Proving Temple's hypothesis for ¹Σ⁺, ³Σ⁺ and ³Π in BHeH⁶⁺ (line, R = 1 bohr)

Two electrons move in the continuum around fixed nuclei: B, He and H lie on a line in that order, with spacing R, where R = 1. In atomic units Ĥ = h₁ + h₂ + 1/r₁₂, with h = −∇²/2 − 5/r_B − 2/r_He − 1/r_H. Energies omit the nuclear repulsion, 2/1 + 10/1 + 5/2 = 14.5. The point group is C∞v, of whose rotations about the z axis only multiples of 45° are used to sort the states. In each of the sectors ¹Σ⁺ (totally symmetric), ³Σ⁺ and ³Π (transforming like x), the levels are E₀ ≤ E₁ ≤ …, with each multiplet counted once. How much repulsion must a bound on E₁ keep for Temple's inequality to bound E₀?

Bounds are rounded outwards (lower ones and ρ down, upper ones up). Gaps and widths come from the printed numbers, and the gaps are rounded up.

For a normalized ψ of K symmetrized correlated Gaussians, λ = ⟨Ĥ⟩ is an upper bound and r = (Ĥ − λ)ψ is the residual. If λ < ρ ≤ E₁, then (Ĥ − E₀)(Ĥ − ρ) ≥ 0, which gives Temple's E₀ ≥ λ − ‖r‖²/(ρ − λ). Even with half its kinetic energy, h is certified to stay above −30. So with T the electrons' kinetic energy and any s > 0, Ĥ + c ≥ (T + s)/2 for c = 60 + s/2. Dividing the product by Ĥ + c discounts the residual's short wavelengths, and gives the weighted bound E₀ ≥ λ − μ(ρ + c)/(ρ − λ) for a certified μ ≥ 2⟨r|(T + s)⁻¹|r⟩. Both norms are rounded up far enough to cover the rounding of λ.

The states of h below −2.33 are counted by the eigenvalues above 1 of its Birman–Schwinger kernel. Expanding that in 1518 Sturmians, with a bound on the rest, shows that eigenvalue number 16 is at most 0.965, so there are only 15: 7×σ + 3×π + δ. Gaussian orbitals |i⟩ approximate those, and 4×σ + 2×π more, marked °, allow for correlation. Bounds on their residuals prove h ≥ Σ eᵢ|i⟩⟨i| − 2.33(1 − P), where P projects on all 23. These are the main ones used below, with their radius about the centre of charge, their mean inverse distance from each kind of centre (which shows where they sit) and their e:

orbital | √⟨r²⟩ | ⟨1/r_B⟩ | ⟨1/r_He⟩ | ⟨1/r_H⟩ | e
1σ | 0.595 | 4.98 | 1.02 | 0.51 | −15.027
2σ | 0.760 | 1.24 | 2.39 | 0.90 | −7.519
1π | 1.03 | 1.32 | 0.95 | 0.53 | −5.356
3σ | 1.39 | 1.32 | 0.67 | 0.43 | −4.774
4σ | 1.4 | 0.96 | 1.10 | 1.34 | −4.327
5σ | 1.7 | 0.74 | 1.03 | 0.64 | −3.432
2π | 1.5 | 0.79 | 0.87 | 0.69 | −3.432
3π | 2.2 | 0.65 | 0.55 | 0.39 | −2.703
6σ | 2.6 | 0.64 | 0.46 | 0.38 | −2.438
7σ | 2.2 | 0.69 | 0.67 | 0.79 | −2.416
4π° | 1.2 | 1.70 | 1.21 | 0.61 | −1.419
5π° | 1.4 | 1.74 | 0.98 | 0.50 | −0.640
10σ° | 1.4 | 2.25 | 1.10 | 0.60 | 0.021
11σ° | 1.3 | 4.65 | 0.97 | 0.59 | 0.460

Without repulsion a configuration has its bare energy, the sum of its e. A state with an electron outside P is only known to lie above −15.027 − 2.33 = −17.357, a ceiling on every bound from these orbitals. Bazley's projection restores part of the repulsion: by Cauchy–Schwarz, 1/r₁₂ is at least the operator that is (Q r₁₂ Q)⁻¹ on a set Q of configurations and 0 elsewhere, so that replacement lowers every level. A bound is set either by an eigenvalue of the matrix inside Q or by something left outside. Q starts from the lowest two configurations. Each later step adds the lowest one outside if that holds the bound down, and otherwise the one that gains most at that step. The first few give a certificate: with their bare energies D on a diagonal and a rounded matrix M ≥ Q r₁₂ Q, completing squares in D + M⁻¹ − x leaves as many negative ones as there are eigenvalues below x. That is done with the exact M⁻¹ and shown rounded, without terms under 0.0005, and rounding M and x can leave it a little below the table's row for the same configurations. The conclusions use each table's last row, and not these short certificates. Each table also shows how far below λ the two bounds on E₀ fall with that ρ, rounded up.

¹Σ⁺ has 11·12/2 (σ⊗σ) + 5·6/2 (π⊗π) + 1·2/2 (δ⊗δ) = 82 configurations. With K = 128 (14 s), λ = −27.0978954, ‖r‖² = 3.18, s = 20, c = 70 and μ = 4.24×10⁻⁶.

added to Q | its bare energy | ρ set by | ρ | ρ − λ | Temple gap | weighted gap
nothing |  | 1σ 2σ | −22.546 | 4.5518954 | 0.699 | 0.0000443
(1σ)² | −15.027 − 15.027 = −30.054 | 1σ 2σ | −22.546 | 4.5518954 | 0.699 | 0.0000443
1σ 2σ | −15.027 − 7.519 = −22.546 | Q's matrix | −21.557 | 5.5408954 | 0.574 | 0.0000371
1σ 4σ | −15.027 − 4.327 = −19.354 | Q's matrix | −21.514 | 5.5838954 | 0.570 | 0.0000369
1σ 11σ° | −15.027 + 0.460 = −14.567 | Q's matrix | −21.503 | 5.5948954 | 0.569 | 0.0000368
1σ 7σ | −15.027 − 2.416 = −17.443 | Q's matrix | −21.483 | 5.6148954 | 0.567 | 0.0000367
1σ 10σ° | −15.027 + 0.021 = −15.006 | Q's matrix | −21.467 | 5.6308954 | 0.565 | 0.0000366
all 82 |  | Q's matrix | −21.400 | 5.6978954 | 0.559 | 0.0000362

Dropping the repulsion already gives ρ > λ. For the first three, with x = −21.515:

rows of M | rows of M⁻¹, to four decimals | diagonal of D + M⁻¹ − x
0.441  −0.088  −0.054 | 2.3283  0.2303  0.1208 | −6.2107
−0.088  1.035  −0.277 | 0.2303  1.0369  0.1910 | 0.0059
−0.054  −0.277  1.569 | 0.1208  0.1910  0.6752 | 2.8362

The quadratic form is about −6.211(v₁ − 0.037v₂ − 0.019v₃)² + 2.839(v₃ + 0.069v₂)² + 0.0010v₂². Outside Q nothing is below 1σ 3σ at −19.801, so E₁ ≥ −21.515, against the table's −21.514.

³Σ⁺ has 11·10/2 (σ⊗σ) + 5·4/2 (π⊗π) = 65 configurations. With K = 256 (49 s), λ = −21.507756, ‖r‖² = 2.18, s = 20, c = 70 and μ = 6.25×10⁻⁶.

added to Q | its bare energy | ρ set by | ρ | ρ − λ | Temple gap | weighted gap
nothing |  | 1σ 3σ | −19.801 | 1.706756 | 1.28 | 0.000184
1σ 2σ | −15.027 − 7.519 = −22.546 | 1σ 3σ | −19.801 | 1.706756 | 1.28 | 0.000184
1σ 3σ | −15.027 − 4.774 = −19.801 | 1σ 4σ | −19.354 | 2.153756 | 1.02 | 0.000147
1σ 4σ | −15.027 − 4.327 = −19.354 | Q's matrix | −18.909 | 2.598756 | 0.839 | 0.000123
1σ 6σ | −15.027 − 2.438 = −17.465 | Q's matrix | −18.884 | 2.623756 | 0.831 | 0.000122
1σ 10σ° | −15.027 + 0.021 = −15.006 | Q's matrix | −18.866 | 2.641756 | 0.826 | 0.000121
1σ 11σ° | −15.027 + 0.460 = −14.567 | Q's matrix | −18.847 | 2.660756 | 0.820 | 0.000121
all 65 |  | Q's matrix | −18.808 | 2.699756 | 0.808 | 0.000119

Dropping the repulsion already gives ρ > λ. For the first three, with x = −18.91:

rows of M | rows of M⁻¹, to four decimals | diagonal of D + M⁻¹ − x
1.081  −0.085  −0.248 | 0.9644  0.0665  0.1486 | −2.6716
−0.085  1.130  0.046 | 0.0665  0.8906  −0.0154 | −0.0004
−0.248  0.046  1.589 | 0.1486  −0.0154  0.6530 | 0.2090

The quadratic form is about −2.672(v₁ − 0.025v₂ − 0.056v₃)² + 0.217(v₃ − 0.054v₂)² + 0.0006v₂². Outside Q nothing is below 1σ 5σ at −18.459, so E₁ ≥ −18.91, against the table's −18.909.

³Π has 11·5 (σ⊗π) + 5·1 (π⊗δ) = 60 configurations. With K = 256 (81 s), λ = −19.253064, ‖r‖² = 2.39, s = 20, c = 70 and μ = 2.18×10⁻⁵. This ψ also reaches ³Φ, which Bazley's bound puts above −17.357.

added to Q | its bare energy | ρ set by | ρ | ρ − λ | Temple gap | weighted gap
nothing |  | 1σ 2π | −18.459 | 0.794064 | 3.01 | 0.001415
1σ 1π | −15.027 − 5.356 = −20.383 | 1σ 2π | −18.459 | 0.794064 | 3.01 | 0.001415
1σ 2π | −15.027 − 3.432 = −18.459 | Q's matrix | −17.813 | 1.440064 | 1.66 | 0.000791
1σ 4π° | −15.027 − 1.419 = −16.446 | Q's matrix | −17.767 | 1.486064 | 1.61 | 0.000767
1σ 5π° | −15.027 − 0.640 = −15.667 | Q's matrix | −17.764 | 1.489064 | 1.61 | 0.000765
3σ 2π | −4.774 − 3.432 = −8.206 | Q's matrix | −17.763 | 1.490064 | 1.61 | 0.000765
1π 4σ | −5.356 − 4.327 = −9.683 | Q's matrix | −17.762 | 1.491064 | 1.61 | 0.000764
all 60 |  | Q's matrix | −17.754 | 1.499064 | 1.60 | 0.000760

Dropping the repulsion already gives ρ > λ. For the first three, with x = −17.768:

rows of M | rows of M⁻¹, to four decimals | diagonal of D + M⁻¹ − x
1.011  −0.185  −0.055 | 1.0216  0.1458  0.1067 | −1.5934
−0.185  1.602  −0.417 | 0.1458  0.7136  0.2788 | 0.0226
−0.055  −0.417  1.096 | 0.1067  0.2788  1.0239 | 2.3459

The quadratic form is about 2.346(v₃ + 0.045v₁ + 0.119v₂)² − 1.598(v₁ − 0.083v₂)² + 0.0006v₂². Outside Q nothing is below 1σ 3π at −17.730, so E₁ ≥ −17.768, against the table's −17.767.

Below, E₀ is enclosed by λ and the smallest gap. Separate Ritz calculations bound E₁ from above. The width of E₀'s enclosure is given relative to the ionization energy (the ion's ground energy, from a separate trial function, less this level's upper bound: −15.023 + 27.097 = 12.074 for ¹Σ⁺, −15.023 + 21.507 = 6.484 for ³Σ⁺, −15.023 + 19.253 = 4.230 for ³Π).

sector | leading configurations of E₀ → E₁ (uncertified) | E₀ | width | E₁ | E₁ − E₀
¹Σ⁺ | (1σ)² (98%) → 1σ 2σ (97%) | [−27.0979316, −27.0978954] | 0.00030% | [−21.4, −21.349] | [5.697, 5.749]
³Σ⁺ | 1σ 2σ (99%) → 1σ 3σ (97%) | [−21.507875, −21.507756] | 0.0018% | [−18.808, −18.779] | [2.699, 2.729]
³Π | 1σ 1π (97%) → 1σ 2π (98%) | [−19.253824, −19.253064] | 0.018% | [−17.754, −17.693] | [1.499, 1.561]

The second Ritz value of ψ's Gaussians, −21.323 in ¹Σ⁺ and −18.771 in ³Σ⁺, is above E₁ and would be a false ρ. The lowest triplet is ³Σ⁺, as the same methods give ³Π ≥ −19.253824, ³Δ ≥ −17.377 and at least −17.357 in every other sector.